Handy–Bessis bounds for the well 0.1 exp(4x) + 0.5 exp(3x) + 4 exp(2x) + exp(−x) + 0.1 exp(−3x)

A particle on the whole line has H = ½p² + V, with V = 0.1 exp(4x) + 0.5 exp(3x) + 4 exp(2x) + exp(−x) + 0.1 exp(−3x) and ħ = m = 1. Bound the lowest level, E₀.

Bounds, including derived ones, are rounded outwards (lower ones down, upper ones up). Widths and widening factors come from the printed numbers.

In z = eˣ the potential is 0.1z⁴ + 0.5z³ + 4z² + z⁻¹ + 0.1z⁻³, and a prime is d/dx = z d/dz. The lowest state has no node, so μₜ = ∫zᵗψ dx are the moments of a positive measure. For a test function h, (H − E)h = R with
  R = −0.5h″ + (0.1z⁴ + 0.5z³ + 4z² + z⁻¹ + 0.1z⁻³ − E)h.
At E = E₀, ∫Rψ dx = 0. Taking h = zᵗ for any integer t gives
  0.1μₜ₊₄ + 0.5μₜ₊₃ + 4μₜ₊₂ − [0.5t² + E]μₜ + μₜ₋₁ + 0.1μₜ₋₃ = 0
With μ₀ = 1, in terms of E, μ₁, μ₋₁, μ₂, μ₋₂, μ₃ and μ₋₃,
  μ₄ = 10E − 10μ₋₁ − 40μ₂ − 5μ₃ − μ₋₃
  μ₋₄ = −40μ₁ + 5μ₋₁ + 10Eμ₋₁ − 5μ₂ − 10μ₋₂ − μ₃
  μ₅ = −10 − 50E + 5μ₁ + 10Eμ₁ + 50μ₋₁ + 200μ₂ − μ₋₂ − 15μ₃ + 5μ₋₃
  μ₋₅ = −40 − 5μ₁ − μ₂ + 20μ₋₂ + 10Eμ₋₂ − 10μ₋₃

Their Hankel matrix must be positive, also when weighted by z. Where that fails, some h has R > 0, which the integral above forbids at E₀. At E = 4.6,
  h = 400z² − 1500z + 1860 − 550z⁻¹ + 50z⁻² + z⁻³
  h″ = 1600z² − 1500z − 550z⁻¹ + 200z⁻² + 9z⁻³
  R = 40z⁶ + 50z⁵ + 1036z⁴ − 5125z³ + 4530z² + 5875.1z − 9855.5 + 4709z⁻¹ − 1030z⁻² + 226.9z⁻³ − 54z⁻⁴ + 5z⁻⁵ + 0.1z⁻⁶
R is positive for z > 0, with minimum 20 at z ≈ 0.584. As h > 0 too, the local energy E + R/h exceeds E, and E₀ > 4.6 (Barta).
At E = 6.5,
  h = 20000z³ − 120000z² + 267000z − 254700 + 96700z⁻¹ − 16000z⁻² + 1000z⁻³ + z⁻⁴
  h″ = 180000z³ − 480000z² + 267000z + 96700z⁻¹ − 64000z⁻² + 9000z⁻³ + 16z⁻⁴
  R = 2000z⁷ − 2000z⁶ + 46700z⁵ − 371970z⁴ + 730320z³ + 67950z² − 1610100z + 1861050.1 − 939599.5z⁻¹ + 259404z⁻² − 52470z⁻³ + 10655.5z⁻⁴ − 1599z⁻⁵ + 100z⁻⁶ + 0.1z⁻⁷
R is positive for z > 0, with minimum 320 at z ≈ 0.968. Here h changes sign at z ≈ 0.249 and 1.39. Kept only where h < 0, so that hR < 0, the test function is a trial state of energy below E, so E₀ < 6.5.
The table has the best bounds found as more moments are used, each with an exactly checked h. Diagonalization guides the search for E. The interval's width is relative to the first excitation energy, E₁ − E₀ ≈ 4.23.

moments | matrix size | E₀ | width | seconds
z⁻⁴ to z⁴ | 5 | ≥ 3.6 | — | 0.04
z⁻⁵ to z⁵ | 6 | ≥ 3.9 | — | 0.05
z⁻⁶ to z⁶ | 7 | ≥ 4.9 | — | 0.06
z⁻⁷ to z⁷ | 8 | [5.0, 6.3] | 0.31 | 0.08
z⁻⁸ to z⁸ | 9 | [5.49, 6.3] | 0.19 | 0.09
z⁻¹⁰ to z¹⁰ | 11 | [5.630, 5.71] | 0.019 | 0.1
z⁻¹² to z¹² | 13 | [5.6469, 5.654] | 0.0017 | 0.2
z⁻¹⁴ to z¹⁴ | 15 | [5.64847, 5.64904] | 1.3×10⁻⁴ | 0.3
z⁻¹⁶ to z¹⁶ | 17 | [5.648623, 5.648676] | 1.3×10⁻⁵ | 0.5

With moments from z⁻¹⁰ to z¹⁰: leaving out the matrix weighted by z widens the interval to [5.53, 6.7], by a factor of 15.

E₀ is concave in the coefficient of z⁻¹ in V, with slope ⟨z⁻¹⟩. The same method gives E₀ ≥ 5.287238 at 0.8 and E₀ ≥ 6.002752 at 1.2. The chords to E₀ ≤ 5.648676 at 1 put ⟨z⁻¹⟩ in [1.770, 1.808], and diagonalization gives 1.789.

Let E* be the lowest level for V = 0.1 exp(4x) + 0.5 exp(3x) + 4 exp(2x) + 0.5 exp(−x) + 0.1 exp(−3x). With test functions h,
  R = −0.5h″ + (0.1z⁴ + 0.5z³ + 4z² + 0.5z⁻¹ + 0.1z⁻³ − E)h
  0.1μₜ₊₄ + 0.5μₜ₊₃ + 4μₜ₊₂ − [0.5t² + E]μₜ + 0.5μₜ₋₁ + 0.1μₜ₋₃ = 0
  μ₄ = 10E − 5μ₋₁ − 40μ₂ − 5μ₃ − μ₋₃
  μ₋₄ = −40μ₁ + 5μ₋₁ + 10Eμ₋₁ − 5μ₂ − 5μ₋₂ − μ₃
  μ₅ = −5 − 50E + 5μ₁ + 10Eμ₁ + 25μ₋₁ + 200μ₂ − μ₋₂ − 15μ₃ + 5μ₋₃
At E = 3.7,
  h = 300z² − 1000z + 1150 − 300z⁻¹ + 20z⁻² + z⁻³
  h″ = 1200z² − 1000z − 300z⁻¹ + 80z⁻² + 9z⁻³
  R = 30z⁶ + 50z⁵ + 815z⁴ − 3455z³ + 2742z² + 3160.1z − 4674.5 + 1869z⁻¹ − 364z⁻² + 116.8z⁻³ − 29.5z⁻⁴ + 2z⁻⁵ + 0.1z⁻⁶
R is positive for z > 0, with minimum 14 at z ≈ 0.561. Also h > 0, so E* > 3.7.
At E = 5.6,
  h = 10000z³ − 56000z² + 117000z − 104600 + 36700z⁻¹ − 5500z⁻² + 300z⁻³ + z⁻⁴
  h″ = 90000z³ − 224000z² + 117000z + 36700z⁻¹ − 22000z⁻² + 2700z⁻³ + 16z⁻⁴
  R = 1000z⁷ − 600z⁶ + 23700z⁵ − 175960z⁴ + 318370z³ + 30000z² − 597620z + 623410.1 − 280569.5z⁻¹ + 71854z⁻² − 16240z⁻³ + 3806.4z⁻⁴ − 549.5z⁻⁵ + 30z⁻⁶ + 0.1z⁻⁷
R is positive for z > 0, with minimum 260 at z ≈ 0.913. Here h changes sign at z ≈ 0.233 and 1.31, so E* < 5.6.
Moments from z⁻¹⁶ to z¹⁶ put E* in [4.730708, 4.730758], and E* − E₀ in [−0.917968, −0.917865].